The ground-state spin of Fe₁₂ as a 12-site fragment of the triangular lattice

All 12 sites are Fe³⁺ (s = 5/2). H = Σ J Sᵢ·Sⱼ over 19 bonds (model values, cm⁻¹):
J = 30 on 1–2, 1–3, 4–6, 5–6, 5–7, 6–8, 7–8, 7–9, 10–12, 11–12
J = 20 on 2–3, 2–4, 3–4, 4–5, 6–7, 8–9, 9–10, 9–11, 10–11
Without diagonalizing, which total spin from 0 to 30 has the least energy E(S)? M is the total Sᶻ.

Bounds are rounded outwards (lower ones down, upper ones up). Differences and the percentage come from the printed bounds.

Lieb–Mattis fails on the loop 1–2–3–1, with its 3 antiferromagnetic bonds. A best collinear state turns 2, 3, 6, 7, 10, 11 down and frustrates 2–3, 4–5, 6–7, 8–9, 10–11, for an energy −3000 + 2×625 = −1750 and |M| = 0. A matrix-product state certifies E(0) ≤ −2191.5. Any sector with a lower bound above that is out.

Split H − 90M into solvable pieces, whose minima add up to a lower bound. S(A) sums the spins on the sites A, and a ⊗ b → c gives the sizes of two spins and of their sum. M′ is a piece's own M:
  20 S₅·S₇ − 40M′ is least at 5/2 ⊗ 5/2 → 1: 20×(−7.75) − 40×1 = −195; likewise S₆·S₈
  10 S₄·S(2,3,6) is least at 5/2 ⊗ 15/2 → 5: 10×(−21.25) = −212.5; likewise S₉·S(7,10,11)
  10 S(1,2,3)² − 50M′ is least at spin 3/2: 10×3.75 − 50×(3/2) = −37.5; likewise S(10,11,12)²
  10 S(4,5,6)² − 50M′ is least at spin 3/2: 10×3.75 − 50×(3/2) = −37.5; likewise S(7,8,9)²
  5 S(5,6,7)² is least at spin 1/2: 5×0.75 = 3.75; likewise S(6,7,8)²
  10 S(1,4)·S(2,3) − 40M′ is least at 5 ⊗ 5 → 3: 10×(−24) − 40×3 = −360; likewise S(9,12)·S(10,11)
Bonds in several pieces get their full J: 20 + 10 = 30 on 1–2, 4–6, 5–6, 5–7; 2×10 = 20 on 2–4, 6–7 (and bonds equivalent by symmetry). The pieces' fields total 50 + 40 = 90 on every site. Subtract the squares' s(s+1) terms, 1312.5. The sum is −2×195 − 2×212.5 − 2×37.5 − 2×37.5 + 2×3.75 − 2×360 − 1312.5 = −2990, so at M = S, E(S) ≥ −2990 + 90S. That reaches −2191.5 at S ≈ 8.87, and excludes S ≥ 9.

A moment bound minimizes ⟨H⟩ requiring only ⟨O†O⟩ ≥ 0 for spin polynomials O of a given degree (at degree 3, scalars and vectors on connected sites), and that S² acts as S(S+1) in the moments used. Optimality adds two facts about a sector's lowest state: ⟨[H, Sᵢ·Sⱼ×Sₖ]⟩ = 0, and ⟨[O, [H, O]]⟩ ≥ 0 for O = Σ c Sᵢ·Sⱼ. Certified bounds on E(S) (costs are for S = 0), with a dash where one wasn't run:
S | multiplets | degree 1 (26 moments, <0.1 s) ≥ | degree 2 (654, 0.7 s) ≥ | + optimality (654, 1 s) ≥ | + degree 3 (2035, 6 s) ≥ | trial ≤
0 | 1,949,156 | −2588.6 | −2210.1 | −2205.5 | −2193.7 | −2191.5
1 | 5,696,691 | −2595.0 | −2208.9 | −2204.4 | −2192.2 | −2188.1
2 | 9,010,561 | −2587.9 | −2198.2 | −2193.8 | −2181.4 | –
3 | 1.2×10⁷ | −2571.5 | −2178.2 | – | – | –
4 | 1.3×10⁷ | −2545.5 | −2147.6 | – | – | –
5 | 1.4×10⁷ | −2509.1 | −2105.2 | – | – | –
6 | 1.5×10⁷ | −2461.6 | −2050.4 | – | – | –
7 | 1.4×10⁷ | −2402.5 | −1983.0 | – | – | –
8 | 1.3×10⁷ | −2331.4 | −1902.9 | – | – | –
The spins not listed are already excluded.

Degree 1 removes none; degree 2 removes S = 3 to 8; optimality removes none; degree 3 removes S = 2. E(0) is enclosed to 2.2 cm⁻¹ (0.10% of 2191.5). The bounds don't decide between S = 0 and 1. The trial energy for S = 1 is 3.4 cm⁻¹ above that for 0, and E(1) is enclosed to 4.1.

Uncertified, symmetrized ⟨Sᵢ·Sⱼ⟩ at S = 0 in the last relaxation (trial state in brackets), for one bond of each symmetry class: −7.46 (−7.46) on 1–2, 6.25 (6.25) on 2–3, −6.98 (−6.98) on 2–4, −1.56 (−1.51) on 4–5, −5.15 (−5.16) on 4–6, −3.44 (−3.44) on 5–6, −7.43 (−7.42) on 5–7, 1.69 (1.69) on 6–7.